Density-matrix bounds for triplet formylcarbene (HCCHO) as the C1–C2 bond stretches, (6e, 6o)

The model geometry, chosen for the triplet, is planar Cs, with these bond lengths in Å: C1–C2 1.42; C2–O 1.22; C1–H1 1.09; C2–H2 1.12. Angles: O–C2–C1 126°, H2–C2–C1 114°, H1–C1–C2 133°. Dihedral: O–C2–C1–H1 180°. From there C1–C2 is set to r = 1.2, 1.42, 1.7, 2.1, 2.4, 2.8 and 3.5 Å, the pieces moving rigidly. At each point H is the Coulomb Hamiltonian of 6 electrons in the 6 natural orbitals of a ³A″ CASSCF/cc-pVDZ solution, with 8 inner orbitals (8 a′) kept full. This finite model is defined by its integrals in double precision, and its lower bounds say nothing about the continuum.

Orbitals at 1.42 Å (Cs labels; main atomic weights):
1 (a′): σ(C1–C2); C2 2p 33%, C1 2p 31%, C1 2s 20%
2 (a″): π(C2–O); O 2p 50%, C2 2p 42%
3 (a″): mixed π; C1 2p 75%, O 2p 22%
4 (a′): on C1; C1 2p 79%, C1 2s 15%
5 (a″): π*(C1–C2, C2–O); C2 2p 55%, O 2p 27%
6 (a′): σ*(C1–C2); C1 2p 26%, C2 2p 24%, C2 2s 23%

E(r) is H's lowest triplet eigenvalue, in millihartree (mEh) from −151.647 hartree. The correlation energy will mean its depth below Φ, the high-spin determinant of these orbitals with most weight in that state. How do the lower bounds hold up along this path, and what do they prove about its shape?

Energy bounds are rounded outwards (lower ones down, upper ones up). The gaps and percentages that follow come from the printed numbers.

⟨H⟩ is linear in the one- and two-electron density matrices (the moments), so its minimum under conditions that every state obeys is a lower bound, here certified in interval arithmetic. The minimizing moments are called the optimum. With annihilators a, occupations n = a†a and their total N, ⟨B†B⟩ ≥ 0 for any linear combination B of monomials aa (D), a†a† (Q) or a†a (G). For aaa (T1) or a†aa (T2), the three-electron terms cancel in ⟨B†B + BB†⟩ ≥ 0. With S_z = S = 1, the sum rules are ⟨X(N↑ − 4)⟩ = ⟨X(N↓ − 2)⟩ = ⟨XS₊⟩ = 0 for X = 1 or a†a.

Full CI gives the trial state Ψ (³A″), which is numerically exact, so the gaps below are the lower bounds' own slack.
r | natural occupations | weight of Φ | correlation energy | E ≤
1.2 Å | 1.99 1.93 1.00 1.00 0.07 0.01 | 0.94 | 63.8 | −8.293
1.42 Å | 1.98 1.91 1.00 1.00 0.09 0.02 | 0.93 | 68.1 | −68.228
1.7 Å | 1.96 1.91 1.00 1.00 0.09 0.04 | 0.93 | 67.8 | −46.466
2.1 Å | 1.91 1.89 1.00 1.00 0.11 0.09 | 0.89 | 80.8 | 14.033
2.4 Å | 1.92 1.78 1.00 1.00 0.22 0.09 | 0.83 | 97.7 | 48.468
2.8 Å | 1.92 1.57 1.00 0.99 0.44 0.08 | 0.69 | 129 | 74.102
3.5 Å | 1.92 1.18 1.00 1.00 0.82 0.08 | 0.45 | 216 | 86.686
At 3.5 Å, Φ is a poor reference. It may lie well above the Hartree–Fock determinant, which would make the relative gaps there look smaller.

Lower bounds, with each gap as a share of the correlation energy:
r | DQ | DQG | DQG+T1 | DQG+T1+T2
1.2 Å | −75.1 (105%) | −10.46 (3.4%) | −8.531 (0.37%) | −8.317 (0.038%)
1.42 Å | −173.8 (155%) | −71.06 (4.2%) | −68.555 (0.48%) | −68.268 (0.059%)
1.7 Å | −305 (381%) | −49.65 (4.7%) | −46.826 (0.53%) | −46.507 (0.060%)
2.1 Å | −520 (661%) | 11.08 (3.7%) | 13.689 (0.43%) | 14.000 (0.041%)
2.4 Å | −640 (705%) | 46.03 (2.5%) | 48.183 (0.29%) | 48.440 (0.029%)
2.8 Å | −742 (633%) | 72.169 (1.5%) | 73.881 (0.17%) | 74.084 (0.014%)
3.5 Å | −864 (440%) | 85.206 (0.69%) | 86.651 (0.016%) | 86.683 (0.0014%)
mean seconds | 0.2 | 0.4 | 0.8 | 4.3

Next is the DQG optimum, uncertified. An eigenvalue is the least value of a condition's mean square over B with coefficients of norm 1 (– if above −10⁻⁵).
r | DQG gap | largest difference from Ψ's occupations | T1 eigenvalue | T2 eigenvalue | gap closed by T1
1.2 Å | 2.167 | 0.0025 | −0.0014 | −0.0023 | 89%
1.42 Å | 2.832 | 0.0038 | −0.0027 | −0.0038 | 88%
1.7 Å | 3.184 | 0.0049 | −0.0047 | −0.0072 | 89%
2.1 Å | 2.953 | 0.0051 | −0.0091 | −0.014 | 88%
2.4 Å | 2.438 | 0.0054 | −0.013 | −0.020 | 88%
2.8 Å | 1.933 | 0.0062 | −0.020 | −0.027 | 89%
3.5 Å | 1.480 | 0.0061 | −0.025 | −0.031 | 98%

At 1.42 Å, Ψ has the leading weights |221100⟩ 0.930, |211110⟩ 0.028, |201120⟩ 0.021 (digits are occupations of that point's natural orbitals, in order). The DQG optimum violates T1, for example on orbitals 1 [σ(C1–C2)], 4 [on C1] and 6 [σ*(C1–C2)]. Take B₁ = a₄↓a₄↑a₁↑ and B₂ = a₆↑a₁↓a₁↑ (braces are anticommutators).
rounded mean of | Ψ | DQG
{B₁†, B₁} = n₁↑n₄↑n₄↓ + (1−n₁↑)(1−n₄↑)(1−n₄↓) = 1 − n₁↑ − n₄↑ − n₄↓ + n₁↑n₄↑ + n₁↑n₄↓ + n₄↑n₄↓ | 0.00053 | 0.00044
{B₂†, B₂} = n₁↑n₁↓n₆↑ + (1−n₁↑)(1−n₁↓)(1−n₆↑) | 0.00042 | 0.00002
{B₁†, B₂} = [n₁↑ + (1−n₁↑)]a†₄↑a†₄↓a₆↑a₁↓ = a†₄↑a†₄↓a₆↑a₁↓ | −0.00034 | −0.00054
In the last column the cross term's size exceeds the Cauchy–Schwarz limit √(0.00044×0.00002) = 0.00009. For B = B₁ + B₂, ⟨B†B + BB†⟩ = 0.00044 + 0.00002 − 2×0.00054 = −0.00062, against 0.00027 in Ψ. Alone, this 2×2 block gives E ≥ −71.03, closing 1.1% of the gap.

That optimum also violates T2, for example on orbitals 1 [σ(C1–C2)], 4 [on C1] and 5 [π*(C1–C2, C2–O)]. Take B₁ = a†₅↑a₄↓a₁↑ and B₂ = a†₅↑a₄↓a₄↑.
rounded mean of | Ψ | DQG
{B₁†, B₁} = n₁↑n₄↓(1−n₅↑) + (1−n₁↑)(1−n₄↓)n₅↑ = n₅↑ + n₁↑n₄↓ − n₁↑n₅↑ − n₄↓n₅↑ | 0.00190 | 0.00267
{B₂†, B₂} = n₄↑n₄↓(1−n₅↑) + (1−n₄↑)(1−n₄↓)n₅↑ | 0.00066 | 0.00049
{B₁†, B₂} = [n₄↓(1−n₅↑) − (1−n₄↓)n₅↑]a†₁↑a₄↑ = (n₄↓ − n₅↑)a†₁↑a₄↑ | −0.00073 | −0.00130
In the last column the cross term's size exceeds the Cauchy–Schwarz limit √(0.00267×0.00049) = 0.00114. For B = B₁ + 2B₂, ⟨B†B + BB†⟩ = 0.00267 + 4×0.00049 − 4×0.00130 = −0.00057, against 0.00162 in Ψ. Alone, this 2×2 block gains next to nothing.

At 1.7 Å, where the DQG gap is largest in mEh, Ψ has the leading weights |221100⟩ 0.930, |201120⟩ 0.033, |021102⟩ 0.012. The DQG optimum violates T1, for example on orbitals 1 [σ(C1–C2)], 2 [π(C2–O)], 3 [C1 2pπ], 5 [π*(C2–O)] and 6 [σ*(C1–C2)]. Take B₁ = a₃↑a₂↓a₁↑, B₂ = a₆↑a₅↓a₅↑ and B₃ = a₆↑a₅↑a₂↓, with {B₁†, B₂} = 0.
rounded mean of | Ψ | DQG
{B₁†, B₁} = n₁↑n₂↓n₃↑ + (1−n₁↑)(1−n₂↓)(1−n₃↑) = 1 − n₁↑ − n₂↓ − n₃↑ + n₁↑n₂↓ + n₁↑n₃↑ + n₂↓n₃↑ | 0.9351 | 0.9361
{B₂†, B₂} = n₅↑n₅↓n₆↑ + (1−n₅↑)(1−n₅↓)(1−n₆↑) | 0.9323 | 0.9346
{B₃†, B₃} = n₂↓n₅↑n₆↑ + (1−n₂↓)(1−n₅↑)(1−n₆↑) | 0.0026 | 0.0009
{B₁†, B₃} = −[n₂↓ + (1−n₂↓)]a†₁↑a†₃↑a₆↑a₅↑ = −a†₁↑a†₃↑a₆↑a₅↑ | 0.0253 | 0.0318
{B₂†, B₃} = −[n₅↑n₆↑ − (1−n₅↑)(1−n₆↑)]a†₅↓a₂↓ = (1 − n₅↑ − n₆↑)a†₅↓a₂↓ | 0.0318 | 0.0335
For B = B₁ + B₂ − 20B₃, the last column gives ⟨B†B + BB†⟩ = 0.9361 + 0.9346 + 400×0.0009 − 40×0.0318 − 40×0.0335 = −0.3813, against 0.6234 in Ψ. Alone, this 3×3 block gains next to nothing.

That optimum also violates T2, for example on orbitals 1 [σ(C1–C2)], 2 [π(C2–O)] and 5 [π*(C2–O)]. Take B₁ = a†₁↑a₅↓a₅↑ and B₂ = a†₁↑a₅↑a₂↓.
rounded mean of | Ψ | DQG
{B₁†, B₁} = (1−n₁↑)n₅↑n₅↓ + n₁↑(1−n₅↑)(1−n₅↓) = n₁↑ − n₁↑n₅↑ − n₁↑n₅↓ + n₅↑n₅↓ | 0.9364 | 0.9366
{B₂†, B₂} = (1−n₁↑)n₂↓n₅↑ + n₁↑(1−n₂↓)(1−n₅↑) | 0.0026 | 0.0008
{B₁†, B₂} = −[(1−n₁↑)n₅↑ − n₁↑(1−n₅↑)]a†₅↓a₂↓ = (n₁↑ − n₅↑)a†₅↓a₂↓ | 0.0319 | 0.0333
In the last column the cross term's size exceeds the Cauchy–Schwarz limit √(0.9366×0.0008) = 0.0274. For B = B₁ − 21B₂, ⟨B†B + BB†⟩ = 0.9366 + 441×0.0008 − 42×0.0333 = −0.1092, against 0.7432 in Ψ. Alone, this 2×2 block gains next to nothing.

At 3.5 Å, Ψ has the leading weights |221100⟩ 0.448, |201120⟩ 0.268, |211110⟩ 0.216. The DQG optimum violates T2, for example on orbitals 1 [π(C2–O)], 2 [σ(C1–C2)], 5 [σ*(C1–C2)] and 6 [π*(C2–O)]. Take B₁ = a†₂↓a₆↓a₁↓ and B₂ = a†₅↑a₆↓a₁↑.
rounded mean of | Ψ | DQG
{B₁†, B₁} = n₁↓(1−n₂↓)n₆↓ + (1−n₁↓)n₂↓(1−n₆↓) = n₂↓ − n₁↓n₂↓ + n₁↓n₆↓ − n₂↓n₆↓ | 0.002 | 0.001
{B₂†, B₂} = n₁↑(1−n₅↑)n₆↓ + (1−n₁↑)n₅↑(1−n₆↓) | 0.000 | 0.001
{B₁†, B₂} = −[n₆↓ + (1−n₆↓)]a†₁↓a†₅↑a₂↓a₁↑ = −a†₁↓a†₅↑a₂↓a₁↑ | 0.000 | 0.013
In the last column the cross term's size exceeds the Cauchy–Schwarz limit √(0.001×0.001) = 0.001. For B = B₁ − B₂, ⟨B†B + BB†⟩ = 0.001 + 0.001 − 2×0.013 = −0.024, against 0.002 in Ψ. Alone, this 2×2 block, the better of two tried, gives E ≥ 85.420, closing 14% of the gap.

One point's lower bound and another's upper bound enclose E(3.5 Å) − E(1.42 Å), which the trial energies put at 154.914.
conditions | at least | at most | width over that
DQG | 85.206 − (−68.228) = 153.434 | 86.686 − (−71.06) = 157.746 | 2.8%
DQG+T1 | 86.651 − (−68.228) = 154.879 | 86.686 − (−68.555) = 155.241 | 0.23%
DQG+T1+T2 | 86.683 − (−68.228) = 154.911 | 86.686 − (−68.268) = 154.954 | 0.028%
DQG proves that 1.42 Å is the lowest of these points in this orbital space, whereas DQ cannot rule out 1.2 Å, 1.7 Å, 2.1 Å, 2.4 Å, 2.8 Å or 3.5 Å.